Band bottom of a base-centred orthorhombic array of quantum dots with space group Cmcm

A particle in the infinite continuum has H = −∇²/(4π²) + V. The cell is spanned by perpendicular vectors of lengths 1, 0.8 and 1.25, with the extra translation (1/2, 1/2, 0). With centres in fractional coordinates, V = −3 in balls of radius 0.23 centred at (0, 1/8, 3/4) and (0, 7/8, 1/4); and V = 0 elsewhere. Bound its least energy E₀.

Bounds are rounded outwards (lower ones down, upper ones up), and each term in a sum's upper bound is rounded up. Percentage widths come from the printed numbers.

The balls fill f = 4×(4π/3)×0.23³ ≈ 0.20386 of the cell. So ⟨V⟩ ≈ −0.6116, its variance is σ² ≈ 1.4607, and −3 ≤ E₀ ≤ −0.611. Wave vectors are listed in the reciprocal basis, so exp(2πi G·r) is periodic for integers G = (h, j, l) with h + j even, and |G|² = h² + 1.5625j² + 0.64l². The ground state is periodic, and every wave but the constant has kinetic energy t = |G|² ≥ 0.64. Temple's bound fails, since 0.64 − 3 doesn't exceed ⟨V⟩. Capping all those t at 0.64 lowers H to 0.64 + V minus 0.64 times the projector on the constant. So E is a lower bound if 0.64 + V − E is positive, with harmonic mean at least 0.64. At E = −2.516 that mean is 1/(0.20386/0.156 + 0.79614/3.156) ≈ 0.6414.

The Fourier coefficients are V(G) = V f F S, where F = 3(sin x − x cos x)/x³ at x = 2π|G| × radius, and S is the mean of exp(−2πi G·r) over the centres. Let w sum |V(G)|² over a set of equivalent G, so that by Parseval the w total σ². Among the first shells, it vanishes for (0, 0, 1), (2, 0, 1) and (0, 0, 3). Off the constant, H ≥ t − 3, so by the Schur complement any E below −2.36 with Σ w/(t − 3 − E) ≤ ⟨V⟩ − E is a lower bound. Try E = −2.361, with F and w calculated from unrounded values:

G | count | t | x | F | S | w | w/(t − 0.639) ≤
(0, 0, 2) | 2 | 2.56 | 2.31 | 0.558 | −1 | 0.2329 | 0.1213
(1, 1, 0) | 4 | 2.5625 | 2.31 | 0.558 | 0.707 | 0.2326 | 0.1210
(1, 1, 1) | 8 | 3.2025 | 2.59 | 0.473 | 0.707 | 0.3341 | 0.1304
(2, 0, 0) | 2 | 4 | 2.89 | 0.379 | 1 | 0.1073 | 0.0320
(1, 1, 2) | 8 | 5.1225 | 3.27 | 0.267 | −0.707 | 0.1067 | 0.0238

The remaining 0.447, or 31% of σ², has t ≥ 6.25 and adds at most 0.0797. The total, 0.5082, is under ⟨V⟩ − E ≥ 1.7494, so E₀ ≥ −2.361, which beats −2.516.

In real space, cut out a ball of radius 0.32 around each dot, with a free (Neumann) wall, which can only lower the energy. These don't overlap, and H ≥ 0 between them. At E = −1.453 the radial solution sin(qr)/r has q ≈ 7.815, no node, and u′/u ≈ −6.150 at r = 0.23. The outer solution, with decay rate 7.574 and no slope at the wall, has the lower value −6.152 there. Joined, they make a positive u with Hu ≥ Eu, so E₀ ≥ −1.453, which is better than −2.361.

Now keep all waves below t = Λ, and write [g] for a function's matrix in them. Schur's bound subtracts ([V²] − [V]²)/(Λ − 3 − E) from [V]. Capping the kinetic energy at Λ replaces [V] by [1/(Λ + V − E)]⁻¹ − Λ + E, since a positive g is at least [1/g]⁻¹. Either way, E is a lower bound if t plus that matrix has no eigenvalue below E.

waves | Λ | Ritz (upper) | Schur | capped | width/(⟨V⟩ − E₀) | time
1 | 0.640 | −0.61 | −2.98 | −2.52 | 369% | 3 ms
17 | 4 | −0.96 | −1.52 | −1.29 | 64% | 4 ms
43 | 8.32 | −1.111 | −1.196 | −1.179 | 13% | 6 ms
157 | 17.6 | −1.121 | −1.149 | −1.146 | 4.8% | 28 ms
399 | 33.3 | −1.1271 | −1.1369 | −1.1364 | 1.8% | 0.3 s
979 | 61.6 | −1.1292 | −1.1329 | −1.1328 | 0.70% | 2.7 s

So −1.1328 ≤ E₀ ≤ −1.1292. The table's percentages take ⟨V⟩ − E₀ as 0.5176. From 157 waves on, the width falls about as Λ^−1.5. The Ritz state has kinetic energy 0.62, and 58% of its weight in the balls, which fill 20%.

Second-order perturbation theory has Σw/t ≈ 0.0910 + 0.0908 + 0.1043 + 0.0268 + 0.0208, plus at most 0.0716. Its energy, in [−1.017, −0.945], is provably too high.

At other strengths:

V scaled by | ⟨V⟩ | capped, one wave | E₀ from 399 waves
−1 | 0.612 | 0.110 | [0.3759, 0.3801]
0.25 | −0.153 | −0.373 | [−0.1782, −0.1776]
1 | −0.612 | −2.516 | [−1.1364, −1.1271]
4 | −2.446 | −11.497 | [−8.833, −8.763]